Density-matrix bounds for chlorous acid (HOClO) as the Cl–O1 bond stretches, (4e, 4o)

The model geometry is C1, with these bond lengths in Å: Cl–O1 1.72; Cl–O2 1.52; O1–H 0.97. Angles: O2–Cl–O1 114°, H–O1–Cl 104°. Dihedral: H–O1–Cl–O2 75°. From there Cl–O1 is set to r = 1.5, 1.72, 2.1, 2.5, 2.9, 3.4 and 4.3 Å, the pieces moving rigidly. At each point H is the Coulomb Hamiltonian of 4 electrons in the 4 natural orbitals of a singlet CASSCF/cc-pVDZ solution, with 15 inner orbitals kept full. This finite model is defined by its integrals in double precision, and its lower bounds say nothing about the continuum.

Orbitals at 1.72 Å (main atomic weights):
1: σ(Cl–O2); O2 2p 56%, Cl 3p 39%
2: mixed; O2 2p 75%, O1 2p 11%
3: σ*(Cl–O1); Cl 3p 32%, O2 2p 21%, O1 2p 20%, non-valence 18%
4: σ*(Cl–O2); Cl 3p 42%, O2 2p 36%

E(r) is H's lowest singlet eigenvalue, in millihartree (mEh) from −609.569 hartree. The correlation energy will mean its depth below the restricted Hartree–Fock solution of H that is reached from Φ, the closed-shell determinant of these orbitals with most weight in that state. How do the lower bounds hold up along this path, and do MP2 or coupled cluster fall below them?

Energy bounds are rounded outwards (lower ones down, upper ones up), and MP2, CCSD and CCSD(T) energies towards E. The bounds' gaps, and the percentages that follow, come from the printed numbers, and are rounded up where marked ≤.

⟨H⟩ is linear in the one- and two-electron density matrices (the moments), so its minimum under conditions that every state obeys is a lower bound, here certified in interval arithmetic. The minimizing moments are called the optimum. With annihilators a, occupations n = a†a and their total N, ⟨B†B⟩ ≥ 0 for any linear combination B of monomials aa (D), a†a† (Q) or a†a (G). For aaa (T1) or a†aa (T2), the three-electron terms cancel in ⟨B†B + BB†⟩ ≥ 0. The moments are spin-invariant, and obey the sum rules ⟨X(N − 4)⟩ = ⟨XS_z⟩ = 0 for X = 1 or a†a.

Full CI gives the trial state Ψ, which is numerically exact, so the gaps below are the lower bounds' own slack.
r | natural occupations | weight of Φ | correlation energy | E ≤
1.5 Å | 1.97 1.96 0.04 0.03 | 0.96 | 64.0 | −52.595
1.72 Å | 1.96 1.94 0.06 0.04 | 0.95 | 73.7 | −76.180
2.1 Å | 1.97 1.61 0.39 0.03 | 0.79 | 150 | −76.461
2.5 Å | 1.97 1.30 0.70 0.03 | 0.64 | 236 | −86.014
2.9 Å | 1.97 1.15 0.85 0.03 | 0.57 | 284 | −89.172
3.4 Å | 1.97 1.06 0.94 0.03 | 0.52 | 318 | −89.535
4.3 Å | 1.97 1.01 0.99 0.03 | 0.50 | 345 | −89.100

Lower bounds, with each gap as a share of the correlation energy:
r | DQ | DQG | DQG+T1 | DQG+T1+T2
1.5 Å | −225.1 (270%) | −54.297 (2.7%) | −53.584 (1.5%) | −52.856 (0.41%)
1.72 Å | −281 (278%) | −78.62 (3.3%) | −77.512 (1.8%) | −76.511 (0.45%)
2.1 Å | −242.3 (111%) | −79.77 (2.2%) | −77.146 (0.46%) | −76.551 (0.060%)
2.5 Å | −247.6 (68%) | −88.32 (0.98%) | −86.166 (0.064%) | −86.033 (0.0081%)
2.9 Å | −246.5 (55%) | −90.733 (0.55%) | −89.217 (0.016%) | −89.175 (0.0011%)
3.4 Å | −242.0 (48%) | −90.419 (0.28%) | −89.549 (0.0044%) | −89.536 (≤ 0.00032%)
4.3 Å | −236.0 (43%) | −89.585 (0.14%) | −89.102 (≤ 0.00058%) | −89.101 (≤ 0.00029%)
mean seconds | 0.03 | 0.06 | 0.07 | 0.2

Next is the DQG optimum, uncertified. An eigenvalue is the least value of a condition's mean square over B with coefficients of norm 1 (– if above −10⁻⁵).
r | DQG gap | largest difference from Ψ's occupations | T1 eigenvalue | T2 eigenvalue | gap closed by T1
1.5 Å | 1.702 | 0.0025 | −0.0041 | −0.0069 | 42%
1.72 Å | 2.44 | 0.0048 | −0.0052 | −0.0082 | 45%
2.1 Å | 3.309 | 0.0046 | −0.0058 | −0.010 | 79%
2.5 Å | 2.306 | 0.0080 | −0.0065 | −0.011 | 93%
2.9 Å | 1.561 | 0.018 | −0.0062 | −0.011 | 97%
3.4 Å | 0.884 | 0.022 | −0.0055 | −0.0094 | 98%
4.3 Å | 0.485 | 0.022 | −0.0054 | −0.0091 | 99.6%

At 1.72 Å, Ψ has the leading weights |2200⟩ 0.953, |2020⟩ 0.019, |1111⟩ 0.017 (digits are occupations of that point's natural orbitals, in order). The DQG optimum violates T1, for example on orbitals 1 [σ(Cl–O2)], 2 [mixed], 3 [σ*(Cl–O1)] and 4 [σ*(Cl–O2)]. Take B₁ = a₃↓a₂↑a₁↑ and B₂ = a₄↑a₁↓a₁↑ (braces are anticommutators).
rounded mean of | Ψ | DQG
{B₁†, B₁} = n₁↑n₂↑n₃↓ + (1−n₁↑)(1−n₂↑)(1−n₃↓) = 1 − n₁↑ − n₂↑ − n₃↓ + n₁↑n₂↑ + n₁↑n₃↓ + n₂↑n₃↓ | 0.0060 | 0.0064
{B₂†, B₂} = n₁↑n₁↓n₄↑ + (1−n₁↑)(1−n₁↓)(1−n₄↑) | 0.0007 | −0.0002
{B₁†, B₂} = [n₁↑ + (1−n₁↑)]a†₂↑a†₃↓a₄↑a₁↓ = a†₂↑a†₃↓a₄↑a₁↓ | 0.0019 | 0.0047
The last column's −0.0002 for B₂ is already impossible, and the cross term makes it worse. For B = B₁ − B₂, ⟨B†B + BB†⟩ = 0.0064 − 0.0002 − 2×0.0047 = −0.0032, against 0.0029 in Ψ. Alone, this 2×2 block gives E ≥ −78.45, closing 7.0% of the gap.

At 2.1 Å, where the DQG gap is largest in mEh, Ψ has the leading weights |2200⟩ 0.791, |2020⟩ 0.190, |0202⟩ 0.011. The DQG optimum violates T2, for example on orbitals 1 [σ(Cl–O2)], 2 [nonbonding], 3 [σ*(Cl–O1)] and 4 [σ*(Cl–O2)]. Take B₁ = a†₄↓a₃↑a₁↓ and B₂ = a†₃↓a₃↑a₂↓.
rounded mean of | Ψ | DQG
{B₁†, B₁} = n₁↓n₃↑(1−n₄↓) + (1−n₁↓)(1−n₃↑)n₄↓ = n₄↓ + n₁↓n₃↑ − n₁↓n₄↓ − n₃↑n₄↓ | 0.2020 | 0.1962
{B₂†, B₂} = n₂↓n₃↑(1−n₃↓) + (1−n₂↓)(1−n₃↑)n₃↓ | 0.0034 | 0.0016
{B₁†, B₂} = −[n₃↑ + (1−n₃↑)]a†₁↓a†₃↓a₄↓a₂↓ = −a†₁↓a†₃↓a₄↓a₂↓ | −0.0202 | −0.0297
In the last column the cross term's size exceeds the Cauchy–Schwarz limit √(0.1962×0.0016) = 0.0177. For B = B₁ + 5B₂, ⟨B†B + BB†⟩ = 0.1962 + 25×0.0016 − 10×0.0297 = −0.0608, against 0.0850 in Ψ. Alone, this 2×2 block gives E ≥ −79.13, closing 19% of the gap.

That optimum also violates T1, for example on orbitals 1 [σ(Cl–O2)], 2 [nonbonding], 3 [σ*(Cl–O1)] and 4 [σ*(Cl–O2)]. Take B₁ = a₃↓a₃↑a₁↑ and B₂ = a₄↑a₃↓a₂↑.
rounded mean of | Ψ | DQG
{B₁†, B₁} = n₁↑n₃↑n₃↓ + (1−n₁↑)(1−n₃↑)(1−n₃↓) = 1 − n₁↑ − n₃↑ − n₃↓ + n₁↑n₃↑ + n₁↑n₃↓ + n₃↑n₃↓ | 0.2014 | 0.1968
{B₂†, B₂} = n₂↑n₃↓n₄↑ + (1−n₂↑)(1−n₃↓)(1−n₄↑) | 0.0028 | 0.0022
{B₁†, B₂} = −[n₃↓ + (1−n₃↓)]a†₁↑a†₃↑a₄↑a₂↑ = −a†₁↑a†₃↑a₄↑a₂↑ | −0.0202 | −0.0297
In the last column the cross term's size exceeds the Cauchy–Schwarz limit √(0.1968×0.0022) = 0.0208. For B = B₁ + 5B₂, ⟨B†B + BB†⟩ = 0.1968 + 25×0.0022 − 10×0.0297 = −0.0452, against 0.0694 in Ψ. Alone, this 2×2 block gives E ≥ −79.18, closing 18% of the gap.

At 4.3 Å, Ψ has the leading weights |2200⟩ 0.495, |2020⟩ 0.489, |0202⟩ 0.0072. The DQG optimum violates T1, for example on orbitals 1 [σ(Cl–O2)], 2, 3 [mixed] and 4 [σ*(Cl–O2)]. Take B₁ = a₂↑a₁↓a₁↑ and B₂ = a₄↑a₃↓a₁↑.
rounded mean of | Ψ | DQG
{B₁†, B₁} = n₁↑n₁↓n₂↑ + (1−n₁↑)(1−n₁↓)(1−n₂↑) = 1 − n₁↑ − n₁↓ − n₂↑ + n₁↑n₁↓ + n₁↑n₂↑ + n₁↓n₂↑ | 0.5025 | 0.5097
{B₂†, B₂} = n₁↑n₃↓n₄↑ + (1−n₁↑)(1−n₃↓)(1−n₄↑) | 0.0012 | 0.0000
{B₁†, B₂} = [n₁↑ + (1−n₁↑)]a†₁↓a†₂↑a₄↑a₃↓ = a†₁↓a†₂↑a₄↑a₃↓ | 0.0191 | 0.0265
In the last column B₂ has a mean square of about zero, which by Cauchy–Schwarz leaves no room for such a cross term. For B = B₁ − 12B₂, ⟨B†B + BB†⟩ = 0.5097 + 144×0.0000 − 24×0.0265 = −0.1263, against 0.2169 in Ψ. Alone, this 2×2 block, the better of two tried, gives E ≥ −89.431, closing 32% of the gap.

MP2, CCSD (iterated from the CISD amplitudes) and CCSD(T) are floating-point values for the same H, on the restricted Hartree–Fock solution that Φ relaxes to. A value below a lower bound is marked with the first rung that shows it. Unmarked values lie above E.
r | HOMO–LUMO gap (hartree) | MP2 | CCSD | CCSD(T)
1.5 Å | 0.94 | −42.4 | −52.02 | −52.26
1.72 Å | 0.78 | −64.0 | −75.01 | −75.62
2.1 Å | 0.38 | −36.3 | −74.50 | −76.262
2.5 Å | 0.26 | −42.6 | −85.17 | −86.108 < DQG+T1+T2
2.9 Å | 0.19 | −74.1 | −88.93 | −89.313 < DQG+T1
3.4 Å | 0.15 | −134.0 < DQG | −89.602 < DQG+T1 | −89.75 < DQG+T1
4.3 Å | 0.11 | −260.5 < DQ | −89.32 < DQG+T1 | −89.39 < DQG+T1
CCSD(T) is below this H's exact energy at 2.5 Å, 2.9 Å, 3.4 Å and 4.3 Å, at 4.3 Å by at least −89.101 − (−89.39) = 0.289 mEh (0.084% of the correlation energy). MP2 is below this H's exact energy at 3.4 Å and 4.3 Å, at 4.3 Å by at least −89.101 − (−260.5) = 171.399 mEh (50% of the correlation energy). CCSD is below this H's exact energy at 3.4 Å and 4.3 Å, at 4.3 Å by at least −89.101 − (−89.32) = 0.219 mEh (0.063% of the correlation energy).

One point's lower bound and another's upper bound enclose E(4.3 Å) − E(3.4 Å), which the trial energies put at 0.435.
conditions | at least | at most | width over that
DQG | −89.585 − (−89.535) = −0.05 | −89.100 − (−90.419) = 1.319 | 315%
DQG+T1 | −89.102 − (−89.535) = 0.433 | −89.100 − (−89.549) = 0.449 | 3.7%
DQG+T1+T2 | −89.101 − (−89.535) = 0.434 | −89.100 − (−89.536) = 0.436 | 0.46%
DQG+T1 proves that 3.4 Å is the lowest of these points in this orbital space, whereas DQG cannot rule out 2.9 Å or 4.3 Å. That order need not hold for the real molecule.